Partition function of an Ising ferromagnet on a 3×3 torus

Spins σ = ±1 on sites a to i have H = −ΣJσσ′ over 18 bonds.
J = 1: ab, ac, ad, ag, bc, be, bh, cf, ci, de, df, dg, ef, eh, fi, gh, gi, hi
Bound ln Z at kT = 2.

Bounds are rounded outwards (lower ones down, upper ones up), and the gaps between them come from the printed numbers.

As a trial state, keep only the tree ag, bh, ci, dg, eh, fi, gh, hi. Correlations multiply along it, with t = tanh(1/2) = 0.4621, so the other bonds' J⟨σσ⟩ are: ab via gh, t³; ac via ghi, t⁴; ad via g, t²; bc via hi, t³; be via h, t²; cf via i, t²; de via gh, t³; df via ghi, t⁴; ef via hi, t³; gi via h, t². Gibbs–Bogoliubov adds (4t² + 4t³ + 2t⁴)/T to 9 ln 2 + 8 ln cosh(1/2), so ln Z ≥ 7.869. Retuning the tree's correlations gives 9.815, with hi moving most, to 0.99.

If a random tree contains each bond with probability ρ, then H is the mean of tree models with couplings J/ρ, and convexity bounds ln Z from above. With the three trees
ad, bc, ci, df, eh, fi, gi, hi
ac, ad, bh, cf, dg, ef, fi, hi
ab, ac, ag, be, cf, de, gh, gi
equally likely, ln Z ≤ 9 ln 2 + 4 ln cosh(3/2) + 4 ln cosh(3/4) ≤ 10.694. Over all 11,664 spanning trees, ρ is the effective resistance: 4/9 on every bond. That gives 10.495.

Any n sites can hold Σρ ≤ n − 1, and within that limit the best ρ evens out |J|/ρ. The densest part is the whole graph, with Σ|J| = 18 for eight tree bonds. So ln Z ≤ 9 ln 2 + 8 ln cosh(9/8) ≤ 10.495, whatever the signs.

Splitting Z by the relative signs of some spins merges them into one, which feels the sum of their fields. Each line bounds one branch's ln Z with its own best ρ, after any constant ΣJσσ′/T among the merged spins.
a = e: field 2b + c + 2d + f + g + h; 8 ln 2 + 7 ln cosh(9/7) ≤ 10.209
a = −e: field c − f + g − h; 8 ln 2 + 7 ln cosh(1) ≤ 8.582
a = e = i: field 2b + 2c + 2d + 2f + 2g + 2h; 7 ln 2 + 6 ln cosh(3/2) ≤ 9.985
a = e = −i: field 2b + 2d; 7 ln 2 + 2 ln cosh(1) + 4 ln cosh(3/4) ≤ 6.753
a = −e = i: field 2c + 2g; 7 ln 2 + 2 ln cosh(1) + 4 ln cosh(3/4) ≤ 6.753
a = −e = −i: field −2f − 2h; 7 ln 2 + 2 ln cosh(1) + 4 ln cosh(3/4) ≤ 6.753
a = e = i = b: field 3c + 2d + 2f + 2g + 3h; 1 + 6 ln 2 + 5 ln cosh(8/5) ≤ 9.893
a = e = i = −b: field c + 2d + 2f + 2g + h; −1 + 6 ln 2 + 3 ln cosh(4/3) + 2 ln cosh(1) ≤ 6.149
a = e = −i = b: field c + 2d + h; 1 + 6 ln 2 + ln cosh(1) + 4 ln cosh(3/4) ≤ 6.626
a = e = −i = −b: field −c + 2d − h; −1 + 6 ln 2 + ln cosh(1) + 4 ln cosh(3/4) ≤ 4.626
a = −e = i = b: field 3c + 2g + h; 6 ln 2 + ln cosh(3/2) + 2 ln cosh(1) + 2 ln cosh(3/4) ≤ 6.399
a = −e = i = −b: field c + 2g − h; 6 ln 2 + 2 ln cosh(1) + 3 ln cosh(2/3) ≤ 5.649
a = −e = −i = b: field c − 2f − h; 6 ln 2 + 2 ln cosh(1) + 3 ln cosh(2/3) ≤ 5.649
a = −e = −i = −b: field −c − 2f − 3h; 6 ln 2 + ln cosh(3/2) + 2 ln cosh(1) + 2 ln cosh(3/4) ≤ 6.399
The table sums Z over these branches and those of further splits, giving each its own retuned tree for the lower bound. The spins are picked greedily for the upper bound, in an untimed search. Gaps are relative to ln Z − 9 ln 2, which by enumeration is 3.687.
spins merged | ln Z ≥ | ln Z ≤ | gap | time
ae | 9.881 | 10.389 | 14% | 0.08 s
aei | 9.900 | 10.097 | 5.3% | 0.1 s
aeib | 9.907 | 10.039 | 3.6% | 0.2 s
aeibf | 9.915 | 9.984 | 1.9% | 0.3 s
aeibfg | 9.925 | 9.926 | 0.027% | 0.04 s

Of six rings of 3 bonds, none is frustrated; of nine rings of 4 bonds, none is frustrated. Enumeration gives the levels −18 (×2), −10 (×18), −6 (×48), −2 (×198), … and ln Z = 9.925. Bethe's choice ρ = 1 gives 8.400, which the bounds already show to be too low. At other temperatures, without branching, ln Z is bounded as follows.
T | tree ≥ | exact | reweighted ≤
8 | 6.31 | 6.39 | 6.56
4 | 6.61 | 6.96 | 7.45
1 | 18.69 | 18.70 | 18.79
1/2 | 36.69 | 36.69 | 36.70